Order of two Bloch levels at M in a tetragonal lattice with space group P4₂/ncm

A particle in the infinite continuum has H = −∇² + V, with

V = −3 C₁ + 2 C₂ + 2 C₃
C₁ = cos x cos y cos z
C₂ = cos 2z
C₃ = sin 2x cos y sin z + cos x sin 2y sin z

The coordinates are the phases bᵢ·r of the cell's reciprocal basis, so ∇² = ∂x² + ∂y² + 0.75∂z², with energies in units of ħ²b₁²/2m. Reciprocal vectors G = (h, j, l) have integer entries, and |G|² = h² + j² + 0.75l².

At Bloch vector k = (1/2, 1/2, 0), sector A is even under (x, y, z) → (−y, x + π, −z + π), and odd under (−x + π, y, z + π). Sector B is even under (−y + π, −x + π, z), and odd under (−x + π, y, z + π). Bound their lowest levels, E_A and E_B, and Δ = E_B − E_A.

Bounds are rounded outwards (lower ones down, upper ones up), and each term in a sum's upper bound is rounded up. Percentages, and bounds on Δ for this V, come from the printed numbers.

Term by term V ≥ −(3×1 + 2×1 + 2×2) = −9, and subdividing the cell proves V ≥ v = −5.27.

Sector A has symmetrized waves of kinetic energy 0.5, 1.25, 2.5, …, of which eight are needed.

function | kinetic energy t | mean square
f₁ = cos(x/2 + y/2) − sin(x/2 − y/2) | 0.5 | 1
f₂ = cos(x/2 + y/2) cos z + sin(x/2 − y/2) cos z | 1.25 | 1/2
f₃ = [sin(3x/2 + y/2) − cos(3x/2 − y/2) + sin(x/2 + 3y/2) + cos(x/2 − 3y/2)] sin z | 3.25 | 1
f₄ = [sin(3x/2 + y/2) − cos(3x/2 − y/2) − sin(x/2 + 3y/2) − cos(x/2 − 3y/2)] cos z | 3.25 | 1
f₅ = cos(x/2 + y/2) cos 2z − sin(x/2 − y/2) cos 2z | 3.5 | 1/2
f₆ = cos(3x/2 + 3y/2) cos z − sin(3x/2 − 3y/2) cos z | 5.25 | 1/2
f₇ = [cos(5x/2 + y/2) + sin(5x/2 − y/2) − cos(x/2 + 5y/2) − sin(x/2 − 5y/2)] sin z | 7.25 | 1
f₈ = [sin(5x/2 + 3y/2) + cos(5x/2 − 3y/2) + sin(3x/2 + 5y/2) − cos(3x/2 − 5y/2)] sin z | 9.25 | 1

C₁f₁ = (1/4) f₂ − (1/4) f₄ + (1/4) f₆
C₂f₁ = f₅
C₃f₁ = (1/4) f₃ + (1/4) f₇ + (1/4) f₈
Vf₁ = −0.75 f₂ + 0.5 f₃ + 0.75 f₄ + 2 f₅ − 0.75 f₆ + 0.5 f₇ + 0.5 f₈

So f₁ has energy θ = 0.5, and squared couplings (after normalization) w₂ = 0.75²/2 = 0.28125, w₃ = 0.5² = 0.25, w₄ = 0.75² = 0.5625, w₅ = 2²/2 = 2, w₆ = 0.75²/2 = 0.28125, w₇ = 0.5² = 0.25 and w₈ = 0.5² = 0.25. W = V − v is nonnegative with mean 5.27 in f₁, so Cauchy–Schwarz gives W ≥ |Wf₁⟩⟨Wf₁|/⟨f₁, Wf₁⟩ (Aronszajn). This rank-one term lifts the lowest level of −∇² + v from −4.77 to at least E, for any E between that and the next level, −4.02, at which Σ w/(t + v − E) ≤ 5.27²/(E + 4.77) − 5.27. At E = −4.03 the left side is 0.28125/0.01 + 0.8125/2.01 + 2/2.26 + 0.28125/4.01 + 0.25/6.01 + 0.25/8.01 ≤ 28.125 + 0.405 + 0.885 + 0.071 + 0.042 + 0.032 = 29.560 and the right is at least 32.26, so E_A ≥ −4.03. V averages 0 in f₅, so f₁ + u f₅ has energy (0.5 + 2 u + 1.75 u²)/(1 + 0.5 u²), and u = −0.56 gives E_A ≤ −0.06.

Sector B starts at t = 0.5, 1.25, 1.25, …, of which nine are needed.

function | t | mean square
g₁ = sin(x/2 + y/2) − cos(x/2 − y/2) | 0.5 | 1
g₂ = sin(x/2 + y/2) cos z + cos(x/2 − y/2) cos z | 1.25 | 1/2
g₃ = [cos(3x/2 + y/2) − sin(3x/2 − y/2) + cos(x/2 + 3y/2) + sin(x/2 − 3y/2)] cos z | 3.25 | 1
g₄ = [cos(3x/2 + y/2) − sin(3x/2 − y/2) + cos(x/2 + 3y/2) + sin(x/2 − 3y/2)] sin z | 3.25 | 1
g₅ = sin(x/2 + y/2) cos 2z − cos(x/2 − y/2) cos 2z | 3.5 | 1/2
g₆ = sin(3x/2 + 3y/2) sin z − cos(3x/2 − 3y/2) sin z | 5.25 | 1/2
g₇ = sin(3x/2 + 3y/2) cos z − cos(3x/2 − 3y/2) cos z | 5.25 | 1/2
g₈ = [sin(5x/2 + y/2) + cos(5x/2 − y/2) + sin(x/2 + 5y/2) + cos(x/2 − 5y/2)] sin z | 7.25 | 1
g₉ = [cos(5x/2 + 3y/2) + sin(5x/2 − 3y/2) + cos(3x/2 + 5y/2) − sin(3x/2 − 5y/2)] sin z | 9.25 | 1

C₁g₁ = −(1/4) g₂ − (1/4) g₃ + (1/4) g₇
C₂g₁ = g₅
C₃g₁ = (1/4) g₄ − (1/2) g₆ − (1/4) g₈ − (1/4) g₉
Vg₁ = 0.75 g₂ + 0.75 g₃ + 0.5 g₄ + 2 g₅ − g₆ − 0.75 g₇ − 0.5 g₈ − 0.5 g₉

Here θ = 0.5, and w₂ = 0.75²/2 = 0.28125, w₃ = 0.75² = 0.5625, w₄ = 0.5² = 0.25, w₅ = 2²/2 = 2, w₆ = 1²/2 = 0.5, w₇ = 0.75²/2 = 0.28125, w₈ = 0.5² = 0.25 and w₉ = 0.5² = 0.25. Now W has mean 5.27, and E = −4.03 lies between −4.77 and −4.02. The sum is 0.28125/0.01 + 0.8125/2.01 + 2/2.26 + 0.78125/4.01 + 0.25/6.01 + 0.25/8.01 ≤ 28.125 + 0.405 + 0.885 + 0.195 + 0.042 + 0.032 = 29.684, against 5.27²/0.74 − 5.27 ≥ 32.26, so E_B ≥ −4.03. V averages 0 in g₅, so g₁ + u g₅ has energy (0.5 + 2 u + 1.75 u²)/(1 + 0.5 u²), and u = −0.56 gives E_B ≤ −0.06.

So far −3.97 ≤ Δ ≤ 3.97, which leaves the order open. Now let P project on a sector's n functions of least kinetic energy, listed above or not. Ritz's upper bound ignores the rest. Schur's lower bound keeps the couplings to them, but lowers V to −5.27 among them. Aronszajn's lowers W = V + 5.27 ≥ 0 to WP(PWP)⁻¹PW, and also bounds the second level, which Temple's inequality needs.

sector | n | Ritz (upper) | Schur | Aronszajn | Temple | (upper − best lower)/splitting | time
A | 1 | 0.50 | −4.11 | −4.03 | no bound | 4704% | 5 ms
A | 3 | 0.34 | −2.84 | −2.36 | no bound | 2804% | 5 ms
A | 7 | −0.35 | −0.98 | −0.84 | −19.71 | 509% | 6 ms
A | 16 | −0.46 | −0.67 | −0.64 | −1.19 | 187% | 7 ms
A | 36 | −0.560 | −0.574 | −0.573 | −0.658 | 13% | 11 ms
A | 81 | −0.56906 | −0.56940 | −0.56939 | −0.57393 | 0.34% | 24 ms
A | 179 | −0.56933929 | −0.56934014 | −0.56934013 | −0.56936216 | 0.00087% | 83 ms
B | 1 | 0.50 | −4.12 | −4.03 | no bound | 4704% | 6 ms
B | 3 | 0.26 | −3.01 | −2.82 | no bound | 3198% | 6 ms
B | 8 | −0.32 | −1.56 | −1.29 | no bound | 1007% | 6 ms
B | 18 | −0.55 | −0.77 | −0.73 | no bound | 187% | 8 ms
B | 41 | −0.655 | −0.670 | −0.669 | −1.703 | 15% | 12 ms
B | 96 | −0.66539 | −0.66569 | −0.66568 | −0.70390 | 0.30% | 31 ms
B | 217 | −0.66563943 | −0.66564017 | −0.66564016 | −0.66582232 | 0.00076% | 0.1 s

Hence −0.09630087 ≤ Δ ≤ −0.09629930, and B is lower. Among all the levels at this k (uncertified), E_A is shared by bands 3 and 4 and E_B is shared by bands 1 and 2.

First-order perturbation theory gives Δ = 0, missing the splitting. Second order gives 0.5 − 0.28125/0.75 − 0.8125/2.75 − 2/3 − 0.28125/4.75 − 0.25/6.75 − 0.25/8.75 ≈ −0.962 for A, which is provably too low, by about 408% of |Δ|. For B it gives 0.5 − 0.28125/0.75 − 0.8125/2.75 − 2/3 − 0.78125/4.75 − 0.25/6.75 − 0.25/8.75 ≈ −1.067, which is provably too low, by about 417% of |Δ|.

With λV in place of V, the two unrounded second-order sums predict Δ ≈ −0.1053 λ².

λ | predicted | certified Δ
−1 | −0.105 | [−0.00861, −0.00860]
0.25 | −0.00658 | [−0.00751, −0.00750]
0.5 | −0.0263 | [−0.0306, −0.0305]
1 | −0.105 | [−0.0964, −0.0962]
2 | −0.421 | [−0.116, −0.115]
4 | −1.68 | [−0.0405, −0.0402]